Weighted clusters for the spin-1/2 Heisenberg model on a six-coordinated hexagonal net, J = (1, 1, 1)

Spins 1/2 sit on an infinite six-coordinated hexagonal net. Its 3D cell has six sites (A1 to A6), and A3(−1,−1,−1) is A3 shifted by (−1,−1,−1) cells. Each cell's 18 bonds form three symmetry classes:
class 1, J₁ = 1: A1–A3(−1,−1,−1), A1–A4, A2–A4(1,0,−2), A2–A6, A3–A5(0,0,−1), A5–A6(0,1,−1) (making chains)
class 2, J₂ = 1: A1–A6, A1–A6(0,0,−1), A2–A3, A2–A3(0,0,−1), A4–A5, A4–A5(0,0,1) (making chains)
class 3, J₃ = 1: A1–A2, A1–A5, A2–A5(0,0,−1), A3–A4(1,0,−1), A3–A6(1,1,0), A4–A6(0,1,0) (making chains)
H = Σ J Sᵢ·Sⱼ counts each bond once, with ħ = 1. Bound the ground-state energy per site, e.

Bounds are rounded outwards (lower ones down, upper ones up), and a tiny safety margin can shift even round values. Gaps and percentages come from the printed numbers.

Let c₁, c₂, c₃ be the means of ⟨S·S⟩ over each class. Then e = c₁ + c₂ + c₃. Adding angular momenta shows c₁ + c₂ + c₃ ≥ −3/4 on a triangle (A1, A2, A6). Multiplying by 1 gives e ≥ −0.7500.

Any state bounds e from above. These repeat a unit along the given cell vectors, perhaps with commuting or disjoint gates on top, so that interval arithmetic can evaluate them on the infinite lattice.
optimized unit | repeated by | e ≤
18 unentangled spins | (2,1,0) (1,2,0) (0,0,1) | −0.375 + 10⁻⁶
18 spins with 54 commuting gates exp(−iθSᶻSᶻ), one a bond, in local axes | (2,1,0) (1,2,0) (0,0,1) | −0.5049
one 12-site cluster | (1,0,0) (0,1,1) (0,0,2) | −0.4485
one 12-site cluster joined by three 4-site gates | (1,0,0) (0,1,1) (0,0,2) | −0.4939

For Anderson's cluster bound, spread one cell's total couplings, 6 for c₁, 6 for c₂ and 6 for c₃, over the matching terms in a cluster, to make an operator W. Averaged over its symmetry copies, ⟨W⟩ = 6e in the ground state, so e ≥ λ/6 for its lowest eigenvalue λ. The weights can be tuned, and other terms added with weights that cancel over equivalent places, since neither changes that average. These are five of 46 clusters tried with tuned weights, each the best trade-off of bound and simplicity in its size range, except V, picked as a weaker contrast:
I, A1 with four of its six neighbours: A1, A5, A4, A6(0,0,−1), A6
II, A1 with its six neighbours and one further site: A1, A6, A2, A6(0,0,−1), A3(−1,−1,−1), A5, A4, A1(0,0,−1)
III, a class-2 bond with its nine neighbours: A1, A6, A1(0,0,1), A3(−1,−1,0), A2, A6(0,0,−1), A3(−1,−1,−1), A5, A4, A4(0,−1,0), A5(0,−1,1)
IV, a class-2 bond with its nine neighbours and two further sites: A1, A6, A1(0,0,1), A3(−1,−1,0), A2, A6(0,0,−1), A3(−1,−1,−1), A5, A4, A4(0,−1,0), A5(0,−1,1), A2(0,0,1), A6(0,0,1)
V, a pentagon with eight of its 15 neighbours: A1, A4, A5(0,0,1), A1(0,0,1), A6, A5, A2(0,0,1), A6(0,0,1), A2, A3(−1,−1,0), A4(0,0,1), A6(0,1,0), A2(0,0,2)

The table has certified lower bounds on e, with the number of free weights in brackets. The gap is from a row's best bound to the best trial state's energy, relative to that energy's magnitude, 0.5049.
cluster | sites | bonds by class | equal weights | tuned weights | added pair terms | added four-site terms | gap | seconds
I | 5 | 1+3+1 | −1.0138 | −0.7501 (2) | none free | none free | 49% | <0.1
II | 8 | 3+4+3 | −0.8843 | −0.6501 (7) | −0.6501 (11) | −0.6501 (14) | 29% | 0.1
III | 11 | 5+5+5 | −0.7501 | −0.6420 (12) | −0.6399 (30) | not run | 27% | 1
IV | 13 | 6+6+7 | −0.7890 | −0.6419 (16) | −0.6386 (48) | not run | 26% | 17
V | 13 | 6+6+8 | −0.7770 | −0.6500 (17) | −0.6463 (49) | not run | 28% | 12
On IV, tuned weights close 52% of the gap from −0.7890 and added pair terms 1.2%. The 11 sites of III beat the 13 of V by 0.0064.

Number the sites of III from 1 to 11. Each row's terms share its weight evenly.
for | terms | equal weight | mean in a ground state of that W | tuned weight
c₁ | 1–7 | 1.2 | 0.029 | 1.127
c₁ | 1–9 | 1.2 | −0.416 | 1.117
c₁ | 2–5 | 1.2 | −0.405 | 2.064
c₁ | 2–11 | 1.2 | −0.140 | 1.134
c₁ | 3–4 | 1.2 | −0.622 | 0.558
c₂ | 1–2 | 1.2 | −0.139 | 2.65
c₂ | 1–6 | 1.2 | −0.043 | 1.117
c₂ | 2–3 | 1.2 | −0.035 | 1.133
c₂ | 8–9 | 1.2 | −0.313 | 0.546
c₂ | 10–11 | 1.2 | −0.543 | 0.554
c₃ | 1–5 | 1.2 | −0.207 | 2.056
c₃ | 1–8 | 1.2 | −0.021 | 1.117
c₃ | 2–4 | 1.2 | −0.093 | 1.144
c₃ | 2–10 | 1.2 | −0.067 | 1.133
c₃ | 6–7 | 1.2 | −0.735 | 0.55
Equal weights let c₃ be −0.735 on 6–7 but −0.021 on the equivalent 1–8. Tuning gives these two terms the weights 0.55 and 1.1, and both means become −0.222 in a mixture of the tuned W's lowest states. For total Sᶻ = 1/2, 3/2, 5/2, 7/2, 9/2, W's lowest levels are −3.8522, −3.8522, −3.8299, −3.7511, −1.6629, and no other sector goes below the least of them. With these rounded weights, interval Cholesky factorization proves W ≥ −3.8523, so e ≥ −0.6421. The table's −0.6420 comes from a separate certificate, with the weights tuned to seven decimals.

The best lower bound is the table's entry for IV with added pair terms, whose certificate isn't printed. So −0.6386 ≤ e ≤ −0.5049, which is 0.1299 to 0.2636 below the unentangled state's −0.375. Diagonalizing 12 sites with periods (1,0,0) (0,1,1) (0,0,2) gives an uncertified −0.5776.
uncertified mean | optimum of cluster IV | best trial state | difference × coefficient in e
c₁ | −0.2558 | −0.1683 | 0.0875
c₂ | −0.1673 | −0.1683 | −0.0010
c₃ | −0.2154 | −0.1683 | 0.0471
The last column adds up to 0.1336, which differs from cluster IV's gap of 0.1337 owing to rounding.

Retuning cluster IV, without added terms, at other values of J₂ gives these bounds, beside its uncertified means:
J₂ | e ≥ | c₁ | c₂ | c₃
0.25 | −0.6679 | −0.38 | 0.14 | −0.33
0.5 | −0.6367 | −0.36 | 0.10 | −0.33
0.75 | −0.6217 | −0.32 | 0.01 | −0.31
1.25 | −0.7148 | −0.15 | −0.35 | −0.13
1.5 | −0.8081 | −0.12 | −0.39 | −0.10
2 | −1.0156 | −0.08 | −0.43 | −0.08
Used as a trial state at another J₂, the original ground state has energy e + (c₂)(J₂ − 1), which can't be below that row's bound. Since e ≤ −0.5049, J₂ = 2 gives c₂ ≥ (−1.0156 + 0.5049)/1 ≥ −0.511 and J₂ = 0.25 gives c₂ ≤ (−0.6679 + 0.5049)/(−0.75) ≤ 0.218.